Order of two Bloch levels at k = (1/2, 0, 1/2) in a body-centred tetragonal lattice with space group I4₁/a

A particle in the infinite continuum has H = −∇² + V, with

V = −0.6 C₁ + 0.8 C₂
C₁ = sin(2x + y) sin z − cos(x − 2y) cos z
C₂ = sin(2x − y) sin z + cos(x + 2y) cos z

The coordinates are the phases bᵢ·r of the conventional cell's reciprocal basis, so ∇² = ∂x² + ∂y² + 1.5∂z², with energies in units of ħ²b₁²/2m. Reciprocal vectors G = (h, j, l) have integer entries with h + j + l even, and |G|² = h² + j² + 1.5l².

At Bloch vector k = (1/2, 0, 1/2), sector A is even under (x, y, z) → (−x, −y, −z). Sector B is odd under (−x, −y, −z). Bound their lowest levels, E_A and E_B, and Δ = E_B − E_A.

Bounds are rounded outwards (lower ones down, upper ones up), and each term in a sum's upper bound is rounded up. Percentages and bounds on Δ come from the printed numbers.

Term by term V ≥ −(0.6×2 + 0.8×2) = −2.8, and subdividing the cell proves V ≥ v = −1.99.

Sector A has symmetrized waves of kinetic energy 0.625, 1.625, 1.625, …, of which 17 are needed.

function | kinetic energy t | mean square
f₁ = cos(x/2 + z/2) | 0.625 | 1/2
f₂ = cos(3x/2 + y + z/2) | 3.625 | 1/2
f₃ = cos(3x/2 − y + z/2) | 3.625 | 1/2
f₄ = cos(x/2 + 2y + z/2) | 4.625 | 1/2
f₅ = cos(x/2 − 2y + z/2) | 4.625 | 1/2
f₆ = cos(3x/2 + 2y − z/2) | 6.625 | 1/2
f₇ = cos(3x/2 + y − 3z/2) | 6.625 | 1/2
f₈ = cos(3x/2 − y − 3z/2) | 6.625 | 1/2
f₉ = cos(3x/2 − 2y − z/2) | 6.625 | 1/2
f₁₀ = cos(5x/2 + y − z/2) | 7.625 | 1/2
f₁₁ = cos(5x/2 − y − z/2) | 7.625 | 1/2
f₁₂ = cos(x/2 + 2y − 3z/2) | 7.625 | 1/2
f₁₃ = cos(x/2 − 2y − 3z/2) | 7.625 | 1/2
f₁₄ = cos(3x/2 + 2y + 3z/2) | 9.625 | 1/2
f₁₅ = cos(3x/2 − 2y + 3z/2) | 9.625 | 1/2
f₁₆ = cos(5x/2 + y + 3z/2) | 10.625 | 1/2
f₁₇ = cos(5x/2 − y + 3z/2) | 10.625 | 1/2

C₁f₁ = −(1/4) f₂ − (1/4) f₅ + (1/4) f₇ − (1/4) f₉ + (1/4) f₁₀ − (1/4) f₁₃ − (1/4) f₁₅ − (1/4) f₁₆
C₂f₁ = −(1/4) f₃ + (1/4) f₄ + (1/4) f₆ + (1/4) f₈ + (1/4) f₁₁ + (1/4) f₁₂ + (1/4) f₁₄ − (1/4) f₁₇
Vf₁ = 0.15 f₂ − 0.2 f₃ + 0.2 f₄ + 0.15 f₅ + 0.2 f₆ − 0.15 f₇ + 0.2 f₈ + 0.15 f₉ − 0.15 f₁₀ + 0.2 f₁₁ + 0.2 f₁₂ + 0.15 f₁₃ + 0.2 f₁₄ + 0.15 f₁₅ + 0.15 f₁₆ − 0.2 f₁₇

So f₁ has energy θ = 0.625, and squared couplings (after normalization) w₂ = 0.15² = 0.0225, w₃ = 0.2² = 0.04, w₄ = 0.2² = 0.04, w₅ = 0.15² = 0.0225, w₆ = 0.2² = 0.04, w₇ = 0.15² = 0.0225, w₈ = 0.2² = 0.04, w₉ = 0.15² = 0.0225, w₁₀ = 0.15² = 0.0225, w₁₁ = 0.2² = 0.04, w₁₂ = 0.2² = 0.04, w₁₃ = 0.15² = 0.0225, w₁₄ = 0.2² = 0.04, w₁₅ = 0.15² = 0.0225, w₁₆ = 0.15² = 0.0225 and w₁₇ = 0.2² = 0.04. W = V − v is nonnegative with mean 1.99 in f₁, so Cauchy–Schwarz gives W ≥ |Wf₁⟩⟨Wf₁|/⟨f₁, Wf₁⟩ (Aronszajn). This rank-one term lifts the lowest level of −∇² + v from −1.365 to at least E, for any E between that and the next level, −0.365, at which Σ w/(t + v − E) ≤ 1.99²/(E + 1.365) − 1.99. At E = −0.37 the left side is 0.0625/2.005 + 0.0625/3.005 + 0.125/5.005 + 0.125/6.005 + 0.0625/8.005 + 0.0625/9.005 ≤ 0.032 + 0.021 + 0.025 + 0.021 + 0.008 + 0.007 = 0.114 and the right is at least 1.99, so E_A ≥ −0.37. V averages 0 in f₃, so f₁ + u f₃ has energy (0.625 − 0.4 u + 3.625 u²)/(1 + u²), and u = 0.066 gives E_A ≤ 0.62.

Sector B starts at t = 0.625, 1.625, 1.625, …, of which 17 are needed.

function | t | mean square
g₁ = sin(x/2 + z/2) | 0.625 | 1/2
g₂ = sin(3x/2 + y + z/2) | 3.625 | 1/2
g₃ = sin(3x/2 − y + z/2) | 3.625 | 1/2
g₄ = sin(x/2 + 2y + z/2) | 4.625 | 1/2
g₅ = sin(x/2 − 2y + z/2) | 4.625 | 1/2
g₆ = sin(3x/2 + 2y − z/2) | 6.625 | 1/2
g₇ = sin(3x/2 + y − 3z/2) | 6.625 | 1/2
g₈ = sin(3x/2 − y − 3z/2) | 6.625 | 1/2
g₉ = sin(3x/2 − 2y − z/2) | 6.625 | 1/2
g₁₀ = sin(5x/2 + y − z/2) | 7.625 | 1/2
g₁₁ = sin(5x/2 − y − z/2) | 7.625 | 1/2
g₁₂ = sin(x/2 + 2y − 3z/2) | 7.625 | 1/2
g₁₃ = sin(x/2 − 2y − 3z/2) | 7.625 | 1/2
g₁₄ = sin(3x/2 + 2y + 3z/2) | 9.625 | 1/2
g₁₅ = sin(3x/2 − 2y + 3z/2) | 9.625 | 1/2
g₁₆ = sin(5x/2 + y + 3z/2) | 10.625 | 1/2
g₁₇ = sin(5x/2 − y + 3z/2) | 10.625 | 1/2

C₁g₁ = (1/4) g₂ + (1/4) g₅ − (1/4) g₇ − (1/4) g₉ + (1/4) g₁₀ + (1/4) g₁₃ − (1/4) g₁₅ − (1/4) g₁₆
C₂g₁ = (1/4) g₃ − (1/4) g₄ + (1/4) g₆ − (1/4) g₈ + (1/4) g₁₁ − (1/4) g₁₂ + (1/4) g₁₄ − (1/4) g₁₇
Vg₁ = −0.15 g₂ + 0.2 g₃ − 0.2 g₄ − 0.15 g₅ + 0.2 g₆ + 0.15 g₇ − 0.2 g₈ + 0.15 g₉ − 0.15 g₁₀ + 0.2 g₁₁ − 0.2 g₁₂ − 0.15 g₁₃ + 0.2 g₁₄ + 0.15 g₁₅ + 0.15 g₁₆ − 0.2 g₁₇

Here θ = 0.625, and w₂ = 0.15² = 0.0225, w₃ = 0.2² = 0.04, w₄ = 0.2² = 0.04, w₅ = 0.15² = 0.0225, w₆ = 0.2² = 0.04, w₇ = 0.15² = 0.0225, w₈ = 0.2² = 0.04, w₉ = 0.15² = 0.0225, w₁₀ = 0.15² = 0.0225, w₁₁ = 0.2² = 0.04, w₁₂ = 0.2² = 0.04, w₁₃ = 0.15² = 0.0225, w₁₄ = 0.2² = 0.04, w₁₅ = 0.15² = 0.0225, w₁₆ = 0.15² = 0.0225 and w₁₇ = 0.2² = 0.04. Now W has mean 1.99, and E = −0.37 lies between −1.365 and −0.365. The sum is 0.0625/2.005 + 0.0625/3.005 + 0.125/5.005 + 0.125/6.005 + 0.0625/8.005 + 0.0625/9.005 ≤ 0.032 + 0.021 + 0.025 + 0.021 + 0.008 + 0.007 = 0.114, against 1.99²/0.995 − 1.99 ≥ 1.99, so E_B ≥ −0.37. V averages 0 in g₃, so g₁ + u g₃ has energy (0.625 + 0.4 u + 3.625 u²)/(1 + u²), and u = −0.066 gives E_B ≤ 0.62.

So far −0.99 ≤ Δ ≤ 0.99, which leaves the order open. Now let P project on a sector's n functions of least kinetic energy, listed above or not. Ritz's upper bound ignores the rest. Schur's lower bound keeps the couplings to them, but lowers V to −1.99 among them. Aronszajn's lowers W = V + 1.99 ≥ 0 to WP(PWP)⁻¹PW, and also bounds the second level, which Temple's inequality needs.

sector | n | Ritz (upper) | Schur | Aronszajn | Temple | (upper − best lower)/splitting | time
A | 1 | 0.63 | −0.37 | −0.37 | no bound | 1.9×10⁴% | 4 ms
A | 3 | 0.63 | 0.47 | 0.48 | no bound | 2879% | 5 ms
A | 7 | 0.604 | 0.501 | 0.508 | 0.153 | 1843% | 5 ms
A | 17 | 0.566 | 0.523 | 0.525 | 0.315 | 787% | 7 ms
A | 41 | 0.53458 | 0.53416 | 0.53416 | 0.52853 | 8.1% | 13 ms
A | 91 | 0.534258 | 0.534198 | 0.534198 | 0.533032 | 1.2% | 30 ms
A | 202 | 0.53420318 | 0.53420306 | 0.53420306 | 0.53419930 | 0.0023% | 0.1 s
B | 1 | 0.63 | −0.37 | −0.37 | no bound | 1.9×10⁴% | 5 ms
B | 3 | 0.63 | 0.47 | 0.48 | no bound | 2879% | 5 ms
B | 7 | 0.604 | 0.504 | 0.510 | −0.045 | 1804% | 6 ms
B | 17 | 0.571 | 0.529 | 0.530 | 0.233 | 787% | 6 ms
B | 41 | 0.53973 | 0.53936 | 0.53937 | 0.53241 | 6.9% | 12 ms
B | 91 | 0.539463 | 0.539408 | 0.539408 | 0.537868 | 1.1% | 32 ms
B | 202 | 0.53941244 | 0.53941234 | 0.53941234 | 0.53940787 | 0.0019% | 0.1 s

Hence 0.00520916 ≤ Δ ≤ 0.00520938, and A is lower. The table's percentages take the splitting as 0.00520927. Among all the levels at this k (uncertified), E_A is band 1 and E_B is band 2.

First-order perturbation theory gives Δ = 0, missing the splitting. Second order gives 0.625 − 0.0625/3 − 0.0625/4 − 0.125/6 − 0.125/7 − 0.0625/9 − 0.0625/10 ≈ 0.53666 for A, which is provably too high, by about 47% of |Δ|. For B it gives 0.625 − 0.0625/3 − 0.0625/4 − 0.125/6 − 0.125/7 − 0.0625/9 − 0.0625/10 ≈ 0.53666, which is provably too low, by about 53% of |Δ|.

Against E_A ≈ 0.5342, at n = 7 the Ritz value, 0.6040, is 0.0698 too high and the Schur bound, 0.5017, is 0.0325 too low. The omitted part of the state has mean kinetic energy 6.5 and mean potential −0.3 (uncertified), where the bound assumes −1.99. Giving every omitted function the least of their kinetic energies, 4.625, makes the Schur bound 0.4061, which multiplies its error by 3.9. Using the floor −2.8 instead makes the Schur bound 0.4688, which multiplies its error by 2.0.